How low can the energy of PdCl₂ go?

80 nonrelativistic electrons move in the continuum among 3 fixed point nuclei: one of charge 46 and two of charge 17. All Coulomb terms are included. E is the infimum of the ground-state energy, in hartrees, over all positions of the nuclei at which balls around them don't overlap, of radius 1.4 bohr for Pd and 1.4 bohr for Cl. Bound it by hand.

Final and intermediate bounds are rounded outwards (lower ones down, upper ones up) unless marked ≈, with the constant K rounded down. Gaps come from the printed bounds.

1. The united atom. Drop every repulsion, and give a nucleus of charge Z the share Z/80 of the kinetic energy. The Hamiltonian becomes an average of bare atoms of charge 80, whose shells fill as 2, 8, 18, 32, 20:
E ≥ −3200·(2 + 8/4 + 18/9 + 32/16 + 20/25) = −28160.

2. The nearest nucleus. The potential is linear in each nuclear charge, so at worst each is 0 or 46. By Baxter's inequality the whole potential energy is at least −Σ 93/dᵢ, where dᵢ is electron i's distance from the nearest nucleus. The kinetic energy at density ρ is at least K∫ρ^(5/3) (Lieb–Thirring), with K = 2.23 (Frank, Hundertmark, Jex and Nam), and Kρ^(5/3) − Wρ ≥ −cW₊^(5/2) with c = 0.4(0.6/K)^(3/2). Here c ≤ 0.0559. For W = 93/d − 93/0.2, ∫W₊^(5/2) ≤ 3·(5π²/4)·93^(5/2)·√0.2 ≤ 1381000, so
E ≥ −0.0559·1381000 − 80·93/0.2 ≥ −114400.

3. Neutral balls. By Lieb and Oxford, Σ 1/rᵢⱼ averages at least the Hartree energy D less 1.68∫ρ^(4/3). Since 1.68ρ^(4/3) ≤ 0.1ρ^(5/3) + 0.84²ρ/0.1, that costs 0.84²·80/0.1 ≤ 564.5 and leaves K = 2.13, with c ≤ 0.0599. Replace D by its tangent at a set of spherical clouds, each of which screens one nucleus to W = Z(1 − r/R)²/r within a radius R that fits in its ball. By Newton's theorem the clouds' mutual energy cancels the nuclear repulsion. Each cloud's own energy is 2Z²/(3R), and ∫W^(5/2) = (2048π/693)Z^(5/2)√R.
Pd, with R = 0.5: 2·46²/(3·0.5) + 0.0599·(2048π/693)·46^(5/2)·√0.5 ≤ 8465
Cl, with R = 0.7: 2·17²/(3·0.7) + 0.0599·(2048π/693)·17^(5/2)·√0.7 ≤ 829.7
So E ≥ −8465 − 2·829.7 − 564.5 ≥ −10690.

4. Separate atoms as the trial state. For this bound, take the fillings 1s² 2p⁶ 2s² 3d¹⁰ 3s² 3p⁶ 4f¹⁴ 4s² 4p² and 1s² 2p⁶ 2s² 3d⁷, which needn't be the atom's own. Average over determinants and drop exchange. By Newton's theorem each pair repels by at most ⟨1/r⟩ of its later member, so each subshell sees a point charge Z* and can be hydrogenic. Within a nodeless one there is a further factor 1 − C(4n, 2n)/16ⁿ, at most 5/8 for 1s, 0.73 for 2p, 0.78 for 3d and 0.81 for 4f. Some combination of hydrogenic 2p, 3p and 4p is orthogonal to the 2p and 3p already chosen, and serves as 4p with energy at most −Z*²/32; likewise for 2s, 3s, 3p and 4s.
Pd 1s²: Z* = 46 − 5/16 = 45.6875, energy −2·45.6875²/2 ≤ −2087
Pd 2p⁶: Z* = 46 − 2 − 2.5·0.73 = 42.175, energy −6·42.175²/8 ≤ −1334
Pd 2s²: Z* = 46 − 8 − 0.5 = 37.5, energy −2·37.5²/8 ≤ −351
Pd 3d¹⁰: Z* = 46 − 10 − 4.5·0.78 = 32.49, energy −10·32.49²/18 ≤ −586
Pd 3s²: Z* = 46 − 20 − 0.5 = 25.5, energy −2·25.5²/18 ≤ −72
Pd 3p⁶: Z* = 46 − 22 − 2.5 = 21.5, energy −6·21.5²/18 ≤ −154
Pd 4f¹⁴: Z* = 46 − 28 − 6.5·0.81 = 12.735, energy −14·12.735²/32 ≤ −70
Pd 4s²: Z* = 46 − 42 − 0.5 = 3.5, energy −2·3.5²/32 ≤ −0.76
Pd 4p²: Z* = 46 − 44 − 0.5 = 1.5, energy −2·1.5²/32 ≤ −0.14
Cl 1s²: Z* = 17 − 5/16 = 16.6875, energy −2·16.6875²/2 ≤ −278.4
Cl 2p⁶: Z* = 17 − 2 − 2.5·0.73 = 13.175, energy −6·13.175²/8 ≤ −130.1
Cl 2s²: Z* = 17 − 8 − 0.5 = 8.5, energy −2·8.5²/8 ≤ −18.0
Cl 3d⁷: Z* = 17 − 10 − 3·0.78 = 4.66, energy −7·4.66²/18 ≤ −8.4
Adding the atoms, E ≤ −4654.9 − 2·434.9 ≤ −5520.

Result: −10690 ≤ E ≤ −5520. Relative to the trial state's total binding, 5520, the gaps are 410% (united atom), 1972% (Baxter and Lieb–Thirring) and 93.7% (neutral balls). Step 1 isn't extensive: for 3 copies of PdCl₂ the united atom gives −28800·(2 + 8/4 + 18/9 + 32/16 + 50/25 + 72/36 + 58/49) ≈ −379700, below step 2's −343200.